Closed-walk bounds for the Γ-matrix Kitaev model on the bilayer Cairo pentagonal lattice, K = (3, 1, 2, 2)

Spins 3/2, each with five anticommuting Hermitian matrices Γ that square to 1, sit on the infinite bilayer Cairo pentagonal lattice. Its 2D cell has twelve sites (A1 to A4, B1 to B8), and B7(0,−1) is B7 shifted by (0,−1) cells. Each cell's 26 bonds form four symmetry classes:
class 1, K₁ = 3: A1–B1, A1–B2, A1–B3, A1–B7(0,−1), A2–B4, A2–B5(0,1), A2–B6, A2–B8(1,0), A3–B1(1,0), A3–B2, A3–B3(1,1), A3–B7, A4–B4, A4–B5(−1,0), A4–B6(0,−1), A4–B8 (in a layer, making separate nets)
class 2, K₂ = 1: B1–B7, B2–B3(1,0), B4–B5, B6–B8 (in a layer, making dimers)
class 3, K₃ = 2: A1–A4, A2–A3 (rungs, making dimers)
class 4, K₄ = 2: B1–B8, B2–B4, B3–B5(−1,0), B6–B7 (rungs, making dimers)
A site uses a different Γ for each of its bonds in H = Σ K ΓᵢΓⱼ. Bound the ground-state energy per site, e, without assuming a flux sector.

Bounds are rounded outwards (lower ones down, upper ones up), and any percentage after “over” down. Gaps come from the printed bounds.

Kitaev's mapping turns H into free Majorana fermions with conserved bond signs uᵢⱼ = −uⱼᵢ = ±1. For the best signs, e = −⟨|ε|⟩/2, averaged over the eigenvalues ε of Mᵢⱼ = iKuᵢⱼ. Row sums show |ε| ≤ 14. The moments μₙ = ⟨εⁿ⟩ count closed walks, and odd loops cancel against their reverses. Let w₁, w₂, w₃, w₄, w₅, w₆ be the mean product of iu around these loops, from −1 (π flux) to 1:
w₁: A1–A4–B8–B1, eight squares a cell
w₂: B1–B7–B6–B8, two squares a cell
w₃: A1–B1–B8–A4–B4–B2, eight hexagons a cell
w₄: A1–A4–B4–A2–A3–B2, four hexagons a cell
w₅: A1–B2–B4–A4–B5(−1,0)–B3, four hexagons a cell
w₆: A1–A4–B8–B6–B7–B1, eight hexagons a cell
With ΣK² = 40 at A1 and 23 at B1,
  μ₂ = 86/3
  μ₄ = 4618/3 + 192w₁ + (16/3)w₂
  μ₆ = 291506/3 + 28800w₁ + 656w₂ + 2592w₃ + 1296w₄ + 1296w₅ + 288w₆
  μ₈ = 19939594/3 + 3221760w₁ + (212320/3)w₂ + 456192w₃ + 286848w₄ + 228096w₅ + 56832w₆ + 157680v
where −1 ≤ v ≤ 1 averages the 76 further loops a cell that 8 steps can trace.

Cauchy–Schwarz gives e ≥ −√μ₂/2 ≥ −2.6771. An even polynomial that touches t = |ε| from above at 3 and 8 uses more:
  83520 + 13465t² − 170t⁴ + t⁶ − 63888t = (t − 3)²(t − 8)²(145 + 22t + t²) ≥ 0.
Averaging gives 63888⟨|ε|⟩ ≤ 914996/3 − 3840w₁ − (752/3)w₂ + 2592w₃ + 1296w₄ + 1296w₅ + 288w₆, which is at most 943684/3, at w₁ = −1, w₂ = −1, w₃ = 1, w₄ = 1, w₅ = 1 and w₆ = 1. So e ≥ −235921/95832 > −2.4619.

For a trial sector, take u = 1 along each bond as listed, but −1 on A1–B2, A2–B4, A1–A4, B2–B4 and B6–B7, repeated in every cell. Then w₁ = −1, w₂ = −1, w₃ = 1, w₄ = 1, w₅ = 1 and w₆ = 1, and this sector has μ₄ = 1342 and μ₆ = 219554/3. Hölder's inequality gives e ≤ −√(μ₂³/μ₄)/2 ≤ −2.0948, and polynomials under |ε| of degree 8, 12 and 60 give −2.3231, −2.3776 and −2.4240. An uncertified band sum is −2.4240.

Any even polynomial above |ε| on [0, 14] bounds e from below once every loop is given its worst flux. A linear program picks one of each degree, and Sturm's theorem checks it. The last two columns describe the uncertified optimum, and like the gap they use the loop relations.
degree | loop types | e ≥ | with loop relations | relative gap to −2.4240 | touches at t | w₁, w₂, w₃, w₄
2 | 0 | −2.6771 | −2.6771 | 10% | 5.4 | –
4 | 2 | −2.6094 | −2.6094 | 7.6% | 5.1, 14.0 | −1, −1
6 | 6 | −2.4559 | −2.4559 | 1.3% | 3.2, 7.5 | −1, −1, 1, 1
8 | 16 | −2.4515 | −2.4515 | 1.1% | 3.1, 7.5, 14.0 | −1, −1, 1, 1
10 | 84 | −2.4479 | −2.4317 | 0.32% | 2.7, 6.1, 8.1 | −0.95, −0.95, 1, 1
12 | 428 | −2.4479 | −2.4289 | 0.20% | 2.5, 5.6, 7.9, 14.0 | −0.96, −0.96, 1, 1
The 11910 loop relations at degree 12 are among the linear inequalities that follow when two loops' signs fix that of a third.

The best lower bound is the table's entry for degree 12 with loop relations, from a separate polynomial that isn't printed. So −2.4289 ≤ e ≤ −2.4240. At degree 12 with the loop relations, w₁ ≥ −0.81 would force e ≥ −2.4236, so over 90% of those squares have π flux; and w₂ ≥ −0.36 would force e ≥ −2.4238, so over 68% of those squares have π flux; and w₃ ≤ 0.87 would force e ≥ −2.4236, so over 93% of those hexagons have zero flux. Only w₁, w₂ and w₃ were tested in this way.